Ground-state conditions on ⟨ZZ⟩ for the transverse-field Ising ferromagnet on the staggered dimer square lattice, J = (−0.4, −0.5, −1), h = 0.8

Spins 1/2 with Pauli matrices X, Y, Z sit on the infinite staggered dimer square lattice. Its 2D cell has two sites (A1, A2), and A2(−1,1) is A2 shifted by (−1,1) cells. Each cell's four bonds form three symmetry classes:
class 1, J₁ = −0.4: A1–A2 (making dimers)
class 2, J₂ = −0.5: A1–A2(−1,1) (making dimers)
class 3, J₃ = −1: A1–A2(−1,0), A1–A2(0,1) (making chains)
H = Σ J ZᵢZⱼ − h Σ Xᵢ counts each bond once, with h = 0.8. Bound z₃, the mean of ⟨ZZ⟩ over the class-3 bonds, from both sides, for every periodic state that has the least energy per site, e.

Bounds and ranges are rounded outwards (lower ends down, upper ends up). Widths and percentages come from the printed numbers.

Let z₁, z₂, z₃ be the means of ⟨ZZ⟩ over each class and x that of ⟨X⟩ over the sites. Then e = −0.2 z₁ − 0.25 z₂ − z₃ − 0.8 x. A ground state is stationary, ⟨[H, O]⟩ = 0 for any local O. It is also stable, ⟨P†[H, P]⟩ ≥ 0, as no local operator P can lower its energy (Bratteli–Kishimoto–Robinson). Both conditions are linear in the state, so they survive averaging over symmetries.

Call A1 site 0 and its neighbours A2, A2(−1,1), A2(−1,0), A2(0,1) sites 1 to 4. Then
  [H, Z₀]/2i = 0.8 Y₀
  [H, Y₀]/2i = −0.8 Z₀ + 0.4 X₀Z₁ + 0.5 X₀Z₂ + X₀Z₃ + X₀Z₄
For P = aZ₀ + ibY₀, stability reads a²(0.8 x) + 2ab(0.8) + b²(0.8 x + 0.4 z₁ + 0.5 z₂ + 2z₃) ≥ 0 for all real a and b. So x > 0 and, since |⟨ZZ⟩| ≤ 1, the determinant gives 0.8 x² + 2.9 x ≥ 0.8. That alone proves x ≥ 0.257.
Stationarity of Y₀Z₁, with equivalent strings merged, is
  0.4 x + 0.8 ⟨Y₀Y₁⟩ − 0.8 z₁ + 0.5 ⟨X₀Z₁Z₂⟩ + 2⟨X₀Z₁Z₃⟩ = 0.

Any state bounds e from above. These repeat a unit along the given cell vectors, perhaps with commuting or disjoint gates on top, so that interval arithmetic can evaluate them on the infinite lattice.
optimized unit | repeated by | e ≤
two unentangled spins | (1,0) (0,1) | −1.5603
two spins with 4 commuting gates exp(−iθSᶻSᶻ), one a bond, in local axes | (1,0) (0,1) | −1.5612
one 16-site cluster | (2,−2) (1,3) | −1.5610
one 16-site cluster joined by four 4-site gates | (2,−2) (1,3) | −1.5612

The matrix ⟨P†Q⟩ over any list of operators is positive semidefinite in every state. A ground state averaged over symmetries keeps its energy, so entries can be equated under translations and 4 point operations, and many vanish or coincide by spin symmetries and time reversal. Optimizing over the remaining entries, or moments, is a semidefinite program, whose dual certificate is verified in interval arithmetic. The list is centred on A1, with 1 included, and reach is the sum of an operator's sites' distances from the centre, in bonds. This positivity uses X, Y, Z to reach 2 (39); H's own bond strings to reach 5 (36); other Pauli strings on bonds to reach 1 (32); products of spins two steps apart to reach 2 (126). Stability uses X, Y, Z to reach 2 (39); bond strings to reach 1 (36). The equations come from those short products O of two listed operators whose commutator needs no new moment. Each row minimizes and maximizes z₃, and also e where no trial energy is assumed.
row | constraints | moments | equations | z₃ | width, of the possible 2 | e | seconds for z₃
1 | positivity, and e at most the unentangled state's | 1187 | 0 | 0.899 to 0.940 | 2.1% | ≥ −1.5621 | 3
2 | positivity, and e at most the best trial state's | 1187 | 0 | 0.906 to 0.935 | 1.5% | ≥ −1.5621 | 2
3 | positivity and stationarity, with no trial state | 1187 | 29 | −0.928 to 0.928 | 93% | −1.5619 to 1.5619 | 3
4 | row 3, and stability for P on one site | 1187 | 29 | 0.102 to 0.925 | 41% | −1.5619 to −0.8266 | 3
5 | row 3, and stability for sums of one-site operators | 1236 | 45 | 0.166 to 0.924 | 38% | −1.5619 to −0.9124 | 3
6 | row 5, with bond strings in those sums | 1436 | 111 | 0.290 to 0.923 | 32% | −1.5619 to −1.0531 | 5
7 | row 6 without stationarity | 1436 | 0 | 0.254 to 0.923 | 33% | −1.5620 to −1.0271 | 4
8 | row 6, and e at most the best trial state's | 1436 | 111 | 0.918 to 0.923 | 0.25% | ≥ −1.5619 | 6
9 | row 8 with longer lists | 3350 | 289 | 0.920 to 0.923 | 0.15% | ≥ −1.5615 | 59

Row 9 takes X, Y, Z to reach 3 (75); three-spin products to reach 2 (162) for positivity and X, Y, Z to reach 3 (75) for stability. The trial energy alone (row 2) leaves a window of 0.029, stability and stationarity alone (row 6) leave 0.633, and together (row 8) they leave 0.005. With no wavefunction at all, the conditions prove e ≤ −1.0531, which is weaker than even the unentangled state.

The rows' certificates aren't printed. Row 9 gives the best lower bound on e, and a trial state the best upper one. So −1.5615 ≤ e ≤ −1.5612. Quantum Monte Carlo on 968 sites at temperature 1/10 gives an uncertified −1.5615 ± 0.0003.
The result is 0.920 ≤ z₃ ≤ 0.923, from row 9. The unentangled state has 0.924, which is ruled out, and the best trial state has 0.922. Row 8 also bounds other symmetry-averaged means:
mean | proved range
z₁ | 0.915 to 0.922
z₂ | 0.916 to 0.922
x | 0.280 to 0.288
ZZ on A1–A1(1,0) (2 steps apart) | 0.915 to 0.921
ZZ on A1–A1(1,1) (2 steps apart) | 0.915 to 0.921
ZZ on A1–A2(1,0) (3 steps apart) | 0.912 to 0.922

At other fields, row 6 needs no trial state to give:
h | z₃ | e | width of e's range, relative to its lower end
0.2 | 0.043 to 0.996 | −1.4570 to −0.4626 | 68%
0.4 | 0.149 to 0.981 | −1.4777 to −0.6600 | 55%
0.6 | 0.237 to 0.957 | −1.5126 to −0.8626 | 43%
1 | 0.318 to 0.878 | −1.6262 to −1.2368 | 24%
1.2 | 0.327 to 0.822 | −1.7064 to −1.4183 | 17%
1.6 | 0.303 to 0.675 | −1.9178 to −1.7824 | 7.1%